A one-dimensional mixture of five Bose gases with contact repulsion

Spinless particles fill an infinite line, with ħ = 1, total density 1 and pair potentials λc δ(x − x′). We bound the ground-state energy per particle, E, at λ = 0.02, 0.1, 1 and 10.

Species | Density | Mass | c with A | c with B | c with C | c with D | c with E
A (boson) | 0.2 | 1 | 2 | 2 | 2 | 0 | 4
B (boson) | 0.1 | 2 | 2 | 5 | 1 | 3 | 0
C (boson) | 0.1 | 1.25 | 2 | 1 | 6 | 3 | 0
D (boson) | 0.3 | 1 | 0 | 3 | 3 | 3 | 3
E (boson) | 0.3 | 4 | 4 | 0 | 0 | 3 | 3

Bounds on E and e(γ) are rounded outwards (lower ones down, upper ones up). Gaps come from the printed numbers.

A Lieb–Liniger gas of density n, inverse mass μ and coupling g has the energy density μn³e(γ)/2, with γ = g/(μn). Here e rises from γ at weak coupling to π²/3, and is enclosed from its integral equation, at the unrounded γ. The lowest state of any symmetry is bosonic, so this is a lower bound for any set of species that share μ and g. Split H into such pieces, where the μ's of those that hold a species add to at most its 1/mass, and the g's of those that hold a pair to at most its λc. The pieces' energies add to a lower bound.

λ | Piece | n | μ | g | γ | e(γ) ≥ | Energy
0.02 | ABC | 0.4 | 0.24 | 0.02 | 0.208 | 0.1707 | 0.001311
0.02 | AC | 0.3 | 0.28 | 0.02 | 0.238 | 0.1924 | 0.000727
0.02 | DE | 0.6 | 0.25 | 0.06 | 0.400 | 0.3029 | 0.008178
0.02 | B | 0.1 | 0.26 | 0.08 | 3.08 | 1.372 | 0.000178
0.02 | C | 0.1 | 0.28 | 0.08 | 2.86 | 1.313 | 0.000184
So E ≥ 0.01057. Unused coupling: AB 0.02, AE 0.08, BD 0.06, CD 0.06.
0.1 | BCD | 0.5 | 0.45 | 0.1 | 0.444 | 0.3313 | 0.00932
0.1 | AB | 0.3 | 0.05 | 0.013 | 0.867 | 0.5720 | 0.00039
0.1 | AC | 0.3 | 0.35 | 0.087 | 0.829 | 0.5522 | 0.00261
0.1 | AE | 0.5 | 0.07 | 0.1 | 2.86 | 1.313 | 0.00574
0.1 | DE | 0.6 | 0.18 | 0.2 | 1.85 | 0.9976 | 0.01939
So E ≥ 0.0374. Unused coupling: AB 0.187, AC 0.113, AE 0.3, BB 0.387, BD 0.2, CC 0.413, CD 0.2, DE 0.1.
1 | BCD | 0.5 | 0.464 | 1 | 4.31 | 1.646 | 0.0477
1 | AB | 0.3 | 0.0358 | 0.17 | 15.8 | 2.602 | 0.0013
1 | AC | 0.3 | 0.05 | 0.24 | 16.0 | 2.608 | 0.0018
1 | CD | 0.4 | 0.286 | 0.56 | 4.90 | 1.751 | 0.0160
1 | DE | 0.6 | 0.25 | 1.44 | 9.60 | 2.281 | 0.0616
1 | A | 0.2 | 0.9142 | 1.59 | 8.70 | 2.209 | 0.0081
1 | B | 0.1 | 0.0002 | 3.83 | 192000 | 3.288 | 3×10⁻⁷
So E ≥ 0.136. Unused coupling: AB 1.83, AC 1.76, AE 4, BD 2, CC 4.2, CD 1.44, DE 1.56, EE 1.56.
10 | BCD | 0.5 | 0.5 | 10 | 40.0 | 2.984 | 0.0933
10 | AC | 0.3 | 0.05 | 2.1 | 140 | 3.197 | 0.0022
10 | CD | 0.4 | 0.25 | 5.9 | 59.0 | 3.077 | 0.0246
10 | DE | 0.6 | 0.25 | 14.1 | 94.0 | 3.154 | 0.0852
10 | A | 0.2 | 0.95 | 17.9 | 94.2 | 3.154 | 0.0120
So E ≥ 0.217. Unused coupling: AB 20, AC 17.9, AE 40, BB 40, BD 20, CC 42, CD 14.1, DE 15.9, EE 15.9.

From above, a group of species shares one Lieb–Liniger wavefunction, with μ averaged over its particles and g over its pairs. Groups that overlap are independent, and add the mean field λc n n′ for each two of their species. Separate domains divide the line; n is then the density inside one, and its energy is weighted by its share.

λ | Group | Domain (share) | n | μ | g | γ | e(γ) ≤ | Energy
0.02 | A | 1 (0.49) | 20/49 | 1 | 0.04 | 0.0980 | 0.08561 | 0.001426
0.02 | D | 1 (0.49) | 30/49 | 1 | 0.06 | 0.0980 | 0.08561 | 0.004814
0.02 | B | 2 (0.51) | 10/51 | 0.5 | 0.1 | 1.02 | 0.6490 | 0.000624
0.02 | C | 2 (0.51) | 10/51 | 0.8 | 0.12 | 0.765 | 0.5184 | 0.000797
0.02 | E | 2 (0.51) | 10/17 | 0.25 | 0.06 | 0.408 | 0.3081 | 0.003998
Mean field adds 0.000392, so E ≤ 0.01206.
0.1 | A | 1 (0.51) | 20/51 | 1 | 0.2 | 0.510 | 0.37212 | 0.00572
0.1 | D | 1 (0.51) | 10/17 | 1 | 0.3 | 0.510 | 0.37212 | 0.01931
0.1 | B | 2 (0.49) | 10/49 | 0.5 | 0.5 | 4.90 | 1.7524 | 0.00182
0.1 | C | 2 (0.49) | 10/49 | 0.8 | 0.6 | 3.68 | 1.5151 | 0.00252
0.1 | E | 2 (0.49) | 30/49 | 0.25 | 0.3 | 1.96 | 1.0364 | 0.01457
Mean field adds 0.00204, so E ≤ 0.0460.
1 | A | 1 (0.55) | 4/11 | 1 | 2 | 5.50 | 1.848 | 0.0244
1 | D | 1 (0.55) | 6/11 | 1 | 3 | 5.50 | 1.848 | 0.0825
1 | BC | 2 (0.45) | 4/9 | 0.65 | 3.25 | 11.3 | 2.393 | 0.0307
1 | E | 2 (0.45) | 2/3 | 0.25 | 3 | 18.0 | 2.672 | 0.0445
So E ≤ 0.183.
10 | A | 1 (0.58) | 10/29 | 1 | 20 | 58.0 | 3.075 | 0.0366
10 | D | 1 (0.58) | 15/29 | 1 | 30 | 58.0 | 3.075 | 0.1234
10 | BC | 2 (0.42) | 10/21 | 0.65 | 32.5 | 105 | 3.169 | 0.0467
10 | E | 2 (0.42) | 5/7 | 0.25 | 30 | 168 | 3.213 | 0.0615
So E ≤ 0.269.

Method | λ = 0.02 | λ = 0.1 | λ = 1 | λ = 10
E ≥, pieces of one species (0.05 s per λ) | 0.00530 | 0.0179 | 0.052 | 0.068
E ≥, pieces of up to two species (0.2 s) | 0.01022 | 0.0355 | 0.124 | 0.187
E ≥, pieces of up to three species (0.2 s) | 0.01057 | 0.0374 | 0.136 | 0.217
E ≥, pieces of up to four species (0.2 s) | 0.01057 | 0.0374 | 0.136 | 0.217
E ≥, pieces of up to five species (0.2 s) | 0.01057 | 0.0374 | 0.136 | 0.217
E ≤, all independent | 0.02091 | 0.0960 | 0.833 | 7.869
E ≤, one group | 0.02052 | 0.0892 | 0.499 | 1.030
E ≤, all apart | 0.02745 | 0.1127 | 0.526 | 0.956
E ≤, best grouping | 0.01206 | 0.0460 | 0.183 | 0.269
best gap/upper bound | 12% | 19% | 26% | 19%